A correlation in the attractive lattice gas on a two-dimensional net with coordination 4 and 6

The infinite net has sites A, B, C and D in each cell (x,y). The bonds are A–B, A–B(−1,0), A–C, A–C(0,−1), B–C, B–C(0,−1), B–D, B–D(0,−1), C–D, C–D(−1,0) and their translates, where a bare letter means cell 0. Each site holds n = 0 or 1 particles. The Boltzmann weight has a factor (5/2)^(nᵢnⱼ) for each bond and (1/8)^nᵢ for each site. Bound ⟨nᵢnⱼ⟩ on sites C and D(−1,0), averaged over the lattice's symmetries, in any periodic Gibbs state.

Bounds are rounded outwards (lower ones down, upper ones up), and the gaps between them come from the printed numbers.

Averaging over lattice symmetries keeps a state Gibbs. In a Gibbs state any finite set of free sites has Boltzmann probabilities given its boundary (the Dobrushin–Lanford–Ruelle equations), but the boundary's distribution is unknown. So any quantity's average lies between its least and greatest conditional mean, and terms that average to zero by symmetry may be added to it first. The tables give these conditional means, with one boundary state for each distinct row of means, and in each ⟨X⟩ is the wanted average.

Let site 0 = A be free, with the boundary 1 = B, 2 = B(−1,0), 3 = C, 4 = C(0,−1). Take X = n₀n₂.
boundary | odds 0:1 | X
0000 | 8:1 | 0
0100 | 16:5 | 5/21
0101 | 32:25 | 25/57
0111 | 64:125 | 125/189
1111 | 128:625 | 625/753
X is least at 0000, so ⟨X⟩ ≥ 0. X is greatest at 1111, so ⟨X⟩ ≤ 625/753.

Let sites 0 = A and 1 = B be free, with the boundary 2 = B(−1,0), 3 = C, 4 = C(0,−1), 5 = A(1,0), 6 = D, 7 = D(0,−1). Take X = n₀n₂, Y = n₁ and V = n₂. By symmetry ⟨Y⟩ = ⟨V⟩.
boundary | odds 00:01:10:11 | X | Y | V | X + (1/4)(Y − V) | X + (3/4)(Y − V)
000000 | 128:16:16:5 | 0 | 7/55 | 0 | 7/220 | 0.095
000001 | 256:80:32:25 | 0 | 35/131 | 0 | 0.067 | 0.200
000011 | 512:400:64:125 | 0 | 175/367 | 0 | 0.119 | 0.358
000111 | 1024:2000:128:625 | 0 | 0.695 | 0 | 0.174 | 0.521
001000 | 512:160:160:125 | 0 | 95/319 | 0 | 0.074 | 0.223
001001 | 1024:800:320:625 | 0 | 475/923 | 0 | 0.129 | 0.386
001011 | 2048:4000:640:3125 | 0 | 0.726 | 0 | 0.182 | 0.545
001111 | 4096:20000:1280:15625 | 0 | 0.869 | 0 | 0.217 | 0.652
011000 | 2048:1600:1600:3125 | 0 | 0.564 | 0 | 0.141 | 0.423
011001 | 4096:8000:3200:15625 | 0 | 0.764 | 0 | 0.191 | 0.573
011011 | 8192:40000:6400:78125 | 0 | 0.890 | 0 | 0.223 | 0.668
011111 | 16384:200000:12800:390625 | 0 | 0.953 | 0 | 0.238 | 0.715
100000 | 256:32:80:25 | 35/131 | 19/131 | 1 | 0.053 | −0.374
100001 | 512:160:160:125 | 95/319 | 95/319 | 1 | 0.122 | −0.229
100011 | 1024:800:320:625 | 315/923 | 475/923 | 1 | 0.220 | −0.023
100111 | 2048:4000:640:3125 | 0.3837 | 0.7261 | 1 | 0.315 | 0.178
101000 | 1024:320:800:625 | 475/923 | 315/923 | 1 | 0.350 | 0.021
101001 | 2048:1600:1600:3125 | 0.5643 | 0.5643 | 1 | 0.455 | 0.238
101011 | 4096:8000:3200:15625 | 0.609 | 0.764 | 1 | 0.550 | 0.432
101111 | 8192:40000:6400:78125 | 0.6369 | 0.8901 | 1 | 0.609 | 0.554
111000 | 4096:3200:8000:15625 | 0.764 | 0.609 | 1 | 0.666 | 0.471
111001 | 8192:16000:16000:78125 | 0.7955 | 0.7955 | 1 | 0.744 | 0.642
111011 | 16384:80000:32000:390625 | 0.814 | 0.907 | 1 | 0.791 | 0.744
111111 | 32768:400000:64000:1953125 | 0.82335 | 0.96050 | 1 | 0.813 | 0.79373
X + (1/4)(Y − V) is least at 000000, so ⟨X⟩ ≥ 7/220. X + (3/4)(Y − V) is greatest at 111111, so ⟨X⟩ ≤ 0.7938.

Using every such identity gives a linear program for the boundary states' probabilities. Each row below adds one set of free sites, which replaces any that it contains. Gaps are relative to |⟨nᵢnⱼ⟩|, which is 0.620 at the last row's midpoint.
region added | unknowns | ⟨nᵢnⱼ⟩ ≥ | ⟨nᵢnⱼ⟩ ≤ | gap | time
each single site | 52 | 0.396 | 0.684 | 46% | 0.02 s
A, B | 40 | 0.481 | 0.675 | 31% | <0.01 s
C(0,−1), A | 168 | 0.536 | 0.654 | 19% | 0.05 s
B(−1,0), A | 312 | 0.561 | 0.646 | 14% | 0.1 s
D(0,−1), A, B | 272 | 0.573 | 0.645 | 12% | 0.07 s
A, B, A(1,0) | 272 | 0.578 | 0.643 | 10% | 0.08 s
D(−1,0), A, C, A(0,1) | 416 | 0.585 | 0.640 | 8.9% | 0.4 s
D(−1,0), A, C, D, A(0,1) | 144 | 0.588 | 0.640 | 8.4% | 0.04 s
D(−1,0), A, B, C, D, A(0,1) | 512 | 0.605 | 0.636 | 5.0% | 0.7 s
D(−1,0), A, B, C, D, A(1,0), A(0,1) | 1,024 | 0.605 | 0.634 | 4.7% | 6 s

In row 8, the range is [0.044, 0.768] from one region and its own symmetries alone, [0.526, 0.662] with identities between single sites and [0.573, 0.643] with those between pairs. With the weight (5/2)^(nᵢnⱼ) changed to w^(nᵢnⱼ), row 8 gives [0.022, 0.023] at w = 4/3, [0.040, 0.048] at w = 5/3, [0.966, 0.967] at w = 4 and [0.993, 0.994] at w = 6.